The 2pσ level of SN²²⁺ at R = 0.3 bohr

An electron in ℝ³ has H = −½Δ − 16/r_A − 7/r_B in atomic units, with A and B fixed 0.3 apart. In ξ = (r_A+r_B)/0.3 and η = (r_B−r_A)/0.3, 2pσ has axial angular momentum m = 0, no node in ξ and one node in η. We enclose the 2pσ eigenvalue E.

Bounds are rounded outwards (lower ones down, upper ones up). Gaps and percentages come from the printed numbers, unless stated otherwise.

At R = 0 the level is the 2p state of charge 23, at −529/8. 1sσ and 2pσ never cross, so at large R they end at −128 (n = 1 on A) and −32 (n = 2 on A), 2pσ with parabolic numbers n₁ = 0, n₂ = 1.

With E = −(200/9)p², 2r_Ar_B(H−E) splits into
X = −∂(ξ²−1)∂ + p²(ξ²−1) − 6.9ξ on ξ > 1 and Y = −∂(1−η²)∂ + p²(1−η²) − 2.7η on |η| < 1.
Let α be X's lowest eigenvalue, and β Y's second. Both grow with p, and they cancel at the p of 2pσ. So any p and λ with α ≥ λ ≥ −β prove E ≥ −(200/9)p², and the reverse inequalities prove the reverse.

For a lower bound take p = 1.83 and λ = −4.25, and put ν = 6.9/2p = 115/61 and x = 3.66(ξ−1). Expand in Laguerre functions, f = e^(−x/2) Σ cₖLₖ(x). X is the diagonal 7.32(k+1/2) − ν(ν−1) − 6.9, plus D†D with D = x d/dx + x/2 − 54/61. D†D is a sum of squares that link neighbouring k. Dropping the squares that reach k ≥ 2 can only lower X + 4.25. It leaves a diagonal tail ≥ 13.9 and this form, exact in the proof and rounded here:
−0.6589c₀² + 6.661c₁² + (0.8852c₀ + c₁)².
Gaussian elimination, here and below on the exact form, gives the pivots 0.125 (c₀), 1.38 (c₁). Each negative one counts an eigenvalue under λ, and with no negative pivot, α ≥ −4.25.

On series Σ (2l+1)uₗPₗ(η) of Legendre polynomials, Y − 4.25 has the form Σ [(2l+1)(l²+l−6.95)uₗ² + 2.7(l+1)(uₗ−uₗ₊₁)² + 3.3489(l+1)(l+2)(uₗ−uₗ₊₂)²/(2l+3)]. Dropping the squares that reach l ≥ 5 leaves a tail ≥ 23.05 and this symmetric 5×5 band matrix:
l | diagonal | to l+1 | to l+2 | pivot
0 | −2.017 | −2.7 | −2.233 | −2.02
1 | −2.731 | −5.4 | −4.019 | 0.882
2 | 16.72 | −8.1 | −5.741 | 12.6
3 | 58.27 | −10.8 | – | 11.1
4 | 134.0 | – | – | 97.0
With one negative pivot, β ≥ 4.25 and E ≥ −(200/9)(1.83)² ≥ −74.5.

For an upper bound keep every square, but set the coefficients with k ≥ 2 or l ≥ 5 to zero, which can only raise α and β. At p = 1.815, λ = −4.26 and ν = 230/121, X + 4.26 gives
−0.7223c₀² + 6.538c₁² + (0.9008c₀ + c₁)² + (−0.09917c₁)²,
which is about −0.053 at (c₀, c₁) = (6, −1), so α < −4.26. Y − 4.26 gives Σ [(2l+1)(l²+l−6.96)uₗ² + 2.7(l+1)(uₗ−uₗ₊₁)² + 3.294225(l+1)(l+2)(uₗ−uₗ₊₂)²/(2l+3)]:
l | diagonal | to l+1 | to l+2 | pivot
0 | −2.064 | −2.7 | −2.196 | −2.06
1 | −2.827 | −5.4 | −3.953 | 0.705
2 | 16.54 | −8.1 | −5.647 | 9.83
3 | 65.45 | −10.8 | – | −7.14
4 | 156.3 | – | – | 231
With 2 negative pivots, β < 4.26 and E < −73.2.

Keeping N Laguerre and L Legendre terms, and tuning p, gives these bounds on E. The spreads are the distances between the two bounds on α, and on β, at the true p.
N | L | α spread | β spread | lower | upper | gap/(−E) | time
0 | 0 | – | – | −315 | none | – | 7 ms
2 | 3 | 0.0002 | 0.7 | −84.4 | −72.4 | 16% | 10 ms
2 | 5 | 0.0002 | 0.01 | −73.84 | −73.65 | 0.26% | 7 ms
2 | 7 | 0.0002 | 1×10⁻⁵ | −73.6671 | −73.6645 | 0.0035% | 8 ms
3 | 7 | 2×10⁻⁶ | 1×10⁻⁵ | −73.66531 | −73.66505 | 0.00035% | 9 ms
4 | 9 | 8×10⁻⁸ | 5×10⁻⁹ | −73.6650673 | −73.6650659 | 1.9×10⁻⁶% | 9 ms
The first row, with no squares, solves 2p + 3.45/p − 11.9025/p² = 7.6. With long cuts but one whole group of squares omitted, the bound is −160 without 2.7(1−η) (117% too low), −134 without p²(1−η²) (82% too low) and −82.4 without D†D (12% too low).

Uncertified, the eigenfunctions of X and Y for 2pσ have ⟨ξ⟩ = 1.346, ⟨ξ²⟩ = 1.924, ⟨η⟩ = −0.408 and ⟨η²⟩ = 0.463. So ⟨1/r_A⟩ = (20/3)(1.346 − 0.408)/(1.924 − 0.463) = 4.28, ⟨1/r_B⟩ = (20/3)(1.346 + 0.408)/(1.924 − 0.463) = 8.00. Their unrounded values give ⟨−½Δ⟩ = 50.8 and, by the virial theorem, dE/dR = 76.

Changing the number of ξ nodes from 0, cuts that reach a gap of 0.01% before rounding give:
level | ξ, η nodes | p | N | L | E
2pσ | 0, 1 | 1.8 | 2 | 6 | [−73.672, −73.664]
3pσ | 1, 1 | 1.2 | 3 | 6 | [−30.336, −30.335]
4pσ | 2, 1 | 0.87 | 5 | 5 | [−16.783, −16.780]
5pσ | 3, 1 | 0.69 | 9 | 5 | [−10.675, −10.674]
6pσ | 4, 1 | 0.58 | 15 | 5 | [−7.3919, −7.3917]
Written as −529/(2(n−δ)²), their midpoints have the quantum defects δ ≈ 0.105, 0.047, 0.030, 0.022 and 0.018.